Casimir inequalities for a spin-(½, 1, 3/2, 1, ½) Heisenberg strip with five sites and two triangles per cell

Each cell n ∈ ℤ has spins aₙ, bₙ, cₙ, dₙ and fₙ of lengths ½, 1, 3/2, 1 and ½ (ħ = 1), and

H = Σₙ [2 (aₙ·bₙ + dₙ·fₙ + bₙ·cₙ + cₙ·dₙ + fₙ·aₙ₊₁) − 3 (aₙ·cₙ + cₙ·fₙ)].

Bound the ground-state energy per cell, e, in exact rationals by adding angular momenta.

Bounds and percentage ranges are rounded outwards (lower ends down, upper ends up), but a fraction's decimal after ≈ is rounded to the nearest. The gap and percentages come from the printed bounds.

Averaged over n, let x = ⟨aₙ·bₙ + dₙ·fₙ⟩/2, y = ⟨aₙ·cₙ + cₙ·fₙ⟩/2, z = ⟨bₙ·cₙ + cₙ·dₙ⟩/2 and u = ⟨fₙ·aₙ₊₁⟩, so that e = 4x − 6y + 4z + 2u. A block here is two groups of spins, with one coupling inside each and one between them. The pairs in a group of total length A add up to [A(A + 1) − Σs(s + 1)]/2, and groups of lengths A ≥ B have a scalar product in [−B(A + 1), AB]. A block's lowest level, averaged over its images under the lattice's symmetries, is a linear inequality on the means, and a linear program combines these.

Single bonds give x ≥ −1, y ≤ 3/4, z ≥ −5/2 and u ≥ −3/4, so e ≥ −4 − 9/2 − 10 − 3/2 = −20.

Blocks of three spins:
- b₁·(a₁ + c₁) ≥ −1×(2 + 1), so x + z ≥ −3 (the last optimum had −7/2).
- f₁·(d₁ + a₂) ≥ −½×(3/2 + 1), so x + u ≥ −5/4 (was −7/4).
- c₁·(b₁ + d₁) ≥ −3/2×(2 + 1), so z ≥ −9/4 (was −5/2).
Then e = 2(x + z) + 2(x + u) − 6y + 2z ≥ −6 − 5/2 − 9/2 − 9/2 = −35/2 = −17.5. An optimal point is x = −3/4, y = 3/4, z = −9/4, u = −1/2. Such blocks of four, five or six gain nothing in x, y, z and u alone.

All two-group blocks of up to six among seven consecutive spins (ordered a₁, b₁, c₁, d₁, f₁, a₂, …), with 18 unknowns, stay at −35/2.

From above, take products of blocks in which two groups at full length are coupled to their least total spin. The projection theorem gives the moments, and a bond between blocks has their product. Periods of 1 and 2 cells were searched.
- Single spins, repeated every two cells: point a₁, c₁, f₁, b₂, d₂ up and b₁, d₁, a₂, c₂, f₂ down. Then x = −1/2, y = 3/4, z = −3/2 and u = −1/4, so e ≤ −13.
- Pairs: nothing lower was found.
- Up to five spins, repeated every two cells: couple a₁ + c₁ + f₁ (spin 5/2) with b₁ + d₁ (spin 2) to total spin ½, pointing up, so that, for example, ⟨b₁·c₁⟩ = −21/10, ⟨a₁·b₁⟩ = −7/10, ⟨cᶻ₁⟩ = 7/10, ⟨aᶻ₁⟩ = 7/30 and ⟨bᶻ₁⟩ = −1/3; likewise a₂ + c₂ + f₂ with b₂ + d₂, pointing down. Then x = −7/10, y = 3/4, z = −21/10 and u = −49/900, so e ≤ −3557/225 ≈ −15.8089.

Numerically, weighted clusters of 9 spins certify e ≥ −16.453 (0.2 s for the best cluster tried), and a matrix-product state of bond dimension 32 certifies e ≤ −16.319 (2 s). The gap between the rational bounds −35/2 and −3557/225 is 1.69, about 10% of |e| ≈ 16.319. By the numerical bounds, the rational lower bound's own error is 61 to 70% of that gap.

The matrix-product state has x = −0.772, y = 0.720, z = −2.120 and u = −0.216 (uncertified). Its excess over −35/2 is the sum of each inequality's slack times its multiplier:

inequality | slack | multiplier | product
x + z ≥ −3 | 0.108 | 2 | 0.216
x + u ≥ −5/4 | 0.262 | 2 | 0.524
y ≤ 3/4 | 0.030 | 6 | 0.180
z ≥ −9/4 | 0.130 | 2 | 0.260

These products, from the rounded means, add up to 1.180.